A rotating quantum dot: 7 spin-polarized electrons with angular momentum 24 at coupling 1/4

In the 2D continuum and in oscillator units, 7 spin-polarized electrons have H = Σ (pᵢ² + rᵢ²)/2 + Σ 1/(4rᵢⱼ), with 21 pairs. Bound the lowest energy E with total angular momentum 24.

Final and intermediate bounds are rounded outwards (lower ones down, upper ones up), with their coefficients rounded in the safe direction. Gaps come from the printed bounds.

1. No repulsion. Angular momentum 24 takes at least 24 quanta, so E ≥ 24 + 7 = 31.

2. A tangent. 1/r is convex in r², so 1/r ≥ 3/(2d) − r²/(2d³) for any d > 0, which leaves a solvable oscillator. The sum of rᵢⱼ² is the particle number times the sum of squared distances from the centre of mass, so only the relative modes soften, to a frequency Ω. Here Ω² = 1 − 1.75/d³ and the constant is 7.875/d. The 24 quanta cost 1 each in the centre of mass and Ω < 1 otherwise, so with zero-point motion the oscillators give at least 1 + 30Ω. At and near the optimized d:
d = 2.9: Ω = √(1 − 1.75/2.9³) ≥ 0.9634 and E ≥ 1 + 30·0.9634 + 7.875/2.9 ≥ 32.6175
d = 3.2: Ω = √(1 − 1.75/3.2³) ≥ 0.9729 and E ≥ 1 + 30·0.9729 + 7.875/3.2 ≥ 32.6479
d = 4: Ω = √(1 − 1.75/4³) ≥ 0.9862 and E ≥ 1 + 30·0.9862 + 7.875/4 ≥ 32.5547

3. The hyperradius. With ρ² = Σ rᵢⱼ²/7, convexity bounds the repulsion by g/ρ, where g = (1/4)·21^(3/2)/√7 ≥ 9.0932. States with exactly 24 quanta have densities ρʲexp(−ρ²) with j ≤ 59, so ⟨ρ⟩ ≤ Γ(61/2)/Γ(30) ≤ 5.4545, and the others lie at least 2 higher. By Bazley's projection, E ≥ 31 + min(9.0932/5.4545, 2) ≥ 32.6671.

4. A determinant. Fill the unit oscillator's orbitals, labelled by right and left circular quanta: (0,0) (1,0) (2,0) (3,0) (5,0) (6,0) (7,0) for all spins parallel. The pair distribution follows from the form factors ⟨a|e^(ik·r)|b⟩, quoted without e^(−x/2), where x = k²/2. Each mode contributes the Laguerre polynomial Lₙ(y) on the diagonal, and the squared modulus (m!/n!)y^(n−m)[Lₘ^(n−m)(y)]² between m < n quanta, with y = x/2.
The diagonal form factors sum to 7 − 12x + 25x²/4 − 11x³/8 + 55x⁴/384 − 7x⁵/960 + x⁶/5760 − x⁷/645120, whose square is 49 − 168x + 463x²/2 − 677x³/4 + 14221x⁴/192 − 9949x⁵/480 + 44449x⁶/11520 − 22543x⁷/46080 + 14717x⁸/344064 − 139x⁹/53760 + 1037x¹⁰/9676800 − 1843x¹¹/619315200 + 7x¹²/132710400 − x¹³/1857945600 + x¹⁴/416179814400.
Exchange removes the sum of all squared moduli, 7 − 5x + 49x²/4 − 245x³/24 + 185x⁴/32 − 811x⁵/384 + 11743x⁶/23040 − 3797x⁷/46080 + 15643x⁸/1720320 − 715x⁹/1032192 + 3761x¹⁰/103219200 − 23x¹¹/17694720 + 223x¹²/7431782400 − x¹³/2477260800 + x¹⁴/416179814400.
Halving the rest, Σ⟨e^(ik·rᵢⱼ)⟩ = (21 − 163x/2 + 877x²/8 − 3817x³/48 + 13111x⁴/384 − 35741x⁵/3840 + 15431x⁶/9216 − 9373x⁷/46080 + 9657x⁸/573440 − 9769x⁹/10321920 + 21901x¹⁰/619315200 − 173x¹¹/206438400 + 169x¹²/14863564800 − x¹³/14863564800)e^(−x). By Fourier transformation, xʲe^(−x) adds to ⟨rˢ⟩ the Gaussian's value times (−s/2)(1 − s/2)…(j − 1 − s/2).
In Σ⟨1/rᵢⱼ⟩ the powers of x count as 1, 1/2, 3/4, 15/8, … times √(π/2), which gives (21 − 163/4 + 2631/32 − 19085/128 + 458885/2048 − 2251683/8192 + 17822805/65536 − 28147119/131072 + 559285155/4194304 − 1068679755/16777216 + 3034755867/134217728 − 1510241733/268435456 + 3770269503/4294967296 − 557732175/8589934592)·√(π/2) ≤ 9.0498.
Its centre of mass isn't in the ground state, so the determinant is kept whole, with the oscillator energy 31, half of it kinetic.

5. The upper bound. Stretching that state by t gives ⟨H⟩ ≤ 31/(2t²) + 31t²/2 + 2.2625/t. At t = 1.018, E ≤ 33.2423.

Result: 32.6671 ≤ E ≤ 33.2423. Relative to the trial energy's rise above step 1, 2.2423, the gaps are 26.5% (tangent) and 25.7% (hyperradius).

The single tangent and the same determinant at other couplings, with gaps relative to the upper bound's rise above 31:
Coupling 0.05: 31.33154 ≤ 1 + 30·√(1 − 0.35/3.2³) + 1.575/3.2 ≤ E ≤ (31/2)(1.004² + 1/1.004²) + 0.45249/1.004 ≤ 31.45168, a gap of 26.6%
Coupling 0.15: 31.9919 ≤ 1 + 30·√(1 − 1.05/3.2³) + 4.725/3.2 ≤ E ≤ (31/2)(1.01² + 1/1.01²) + 1.35747/1.01 ≤ 32.3502, a gap of 26.5%
Coupling 0.375: 33.4646 ≤ 1 + 30·√(1 − 2.625/3.2³) + 11.8125/3.2 ≤ E ≤ (31/2)(1.03² + 1/1.03²) + 3.393675/1.03 ≤ 34.3491, a gap of 26.4%
Coupling 0.625: 35.080 ≤ 1 + 30·√(1 − 4.375/3.3³) + 19.6875/3.3 ≤ E ≤ (31/2)(1.045² + 1/1.045²) + 5.656125/1.045 ≤ 36.533, a gap of 26.3%
Coupling 1.25: 39.031 ≤ 1 + 30·√(1 − 8.75/3.4³) + 39.375/3.4 ≤ E ≤ (31/2)(1.09² + 1/1.09²) + 11.31225/1.09 ≤ 41.840, a gap of 25.9%